Dicke model of 10 + 10 + 20 qubits

Qubits with Pauli matrices X, Y, Z form groups of N = 10, 10 and 20, and Σₛ sums over group s. They couple to an untruncated mode through q = a + a† and yₛ = ΣₛXᵢ/√Nₛ. In units of a's quantum,
H = a†a + 0.25Σ₁Zᵢ + 0.75Σ₂Zᵢ + 2Σ₃Zᵢ + 0.2qy₁ + 0.5qy₂ + 0.4qy₃.
Enclose the ground energy E over all spin sectors, and ⟨q²⟩.

Bounds are rounded outwards (lower ones down, upper ones up), and product states' energies are rounded up. Gaps come from the printed numbers.

With |A|² = A†A, a†a = |a − a†|²/4 + q²/4 − 1/2, so the commuting coordinates x = (q, y₁, y₂, y₃) have the potential xᵀKx/4, with K = [1, 0.4, 1, 0.8; 0.4, 0, 0, 0; 1, 0, 0, 0; 0.8, 0, 0, 0]. The qubits' splittings are Δ = 0.5, 1.5, 4. If each group were an oscillator (Holstein–Primakoff), the squared frequencies would be the eigenvalues of diag(1, 0.5, 1.5, 4)(K + diag(0, 0.5, 1.5, 4)), so z⁴ − 19.5z³ + 54.9225z² − 17.3275z − 1.32 = 0 and z ≈ −0.0632, 0.437, 2.96, 16.2. A negative root means that ⟨X⟩ = 0 is unstable at large N, so there is no estimate. A product state with ⟨X⟩ = 0.568, 0.499, 0.121, and each mode in its best Gaussian state, gives E ≤ −50.125. Ritz's method on 4459 permutation-symmetric states about ⟨X⟩ = 0 gives E ≤ −50.341, a gain of C ≈ 0.216.

From below, subtract |A|²/4 for one operator A on each mode and each qubit, as if the ground state were a Gaussian in x.
For a: A = (a − a†) + 0.715q + 0.484y₁ + 0.541y₂ + 0.174y₃. Its commutator leaves (0.715 − 1)/2 = −0.1425.
For a qubit of group 1: A = −icY + 0.782(X − y₁/√10) + (0.273q + 0.587y₁ − 0.096y₂ − 0.011y₃)/√10. Its own X has the weight 0.782 + (0.587 − 0.782)/10 = 0.7625, so c = 0.5/0.7625 ≈ 0.65574 makes the commutator supply 0.25Z. In the sum over the group, Σ(X − y/√N)² = N − y² and its cross terms cancel, so the group costs 10(c² + 0.782²)/4 ≤ 2.604.
For a qubit of group 2: A = −icY + 1.322(X − y₂/√10) + (0.542q − 0.172y₁ + 1.201y₂ − 0.018y₃)/√10. Its own X has the weight 1.322 + (1.201 − 1.322)/10 = 1.3099, so c = 1.5/1.3099 ≈ 1.1451, and the cost is 10(c² + 1.322²)/4 ≤ 7.648.
For a qubit of group 3: A = −icY + 2.009(X − y₃/√20) + (0.344q − 0.04y₁ − 0.036y₂ + 2y₃)/√20. Its own X has the weight 2.009 + (2 − 2.009)/20 = 2.00855, so c = 4/2.00855 ≈ 1.9915, and the cost is 20(c² + 2.009²)/4 ≤ 40.011.
Let W's rows be the linear forms in x that end each A. What is left of K is
K + diag(0, 0.782², 1.322², 2.009²) − WᵀW = [0.002146, 0.000673, 0.000835, 0.000349; 0.000673, 0.001515, −0.00036, −0.000855; 0.000835, −0.00036, 0.00209, −0.001572; 0.000349, −0.000855, −0.001572, 0.00536].
That is positive semidefinite, with the nonzero pivots 0.0021, 0.0013, 0.0015, 0.0014, so E ≥ −0.1425 − 2.604 − 7.648 − 40.011 = −50.4055.

With more digits, and with parts of W left out:
restriction | lower bound | gap/C | time
no x in the mode's A (adiabatic) | −50.626 | 1.3 | 10 ms
W diagonal | −52.414 | 9.6 | 10 ms
no q in the qubits' A | −50.732 | 1.8 | 20 ms
no y in the mode's A | −50.595 | 1.2 | 20 ms
no restriction | −50.401 | 0.28 | 20 ms

Re-optimized squares give H + 0.05q² ≥ −50.182 and H − 0.01q² ≥ −50.495. Subtracting E ≤ −50.341 and dividing shows 3.18 ≤ ⟨q²⟩ ≤ 15.4 in the ground state, where a's vacuum has 1.

With one thing changed, and C taken afresh in each row:
change | product state's ⟨X⟩ | its energy | oscillator estimate | E | gap/C
mode–qubit couplings × 0.25 | 0, 0, 0 | −50.0000000 | −50.0101319 | [−50.0101275, −50.0101244] | 3.1e-4
× 0.5 | 0, 0, 0 | −50.000000 | −50.043578 | [−50.043468, −50.043411] | 0.0013
× 0.75 | 0, 0, 0 | −50.00000 | −50.11582 | [−50.11462, −50.11392] | 0.0061
× 1.5 | 0.961, 0.945, 0.521 | −57.997 | unstable | [−58.197, −58.063] | 2.0
× 2 | 0.991, 0.987, 0.79 | −77.919 | unstable | [−78.077, −77.957] | 3.2
each N × 4 | 0.568, 0.499, 0.121 | −200.502 | unstable | [−200.784, −200.672] | 0.66
each N × 20 | 0.568, 0.499, 0.121 | −1002.510 | unstable | [−1002.795, −1002.677] | 0.71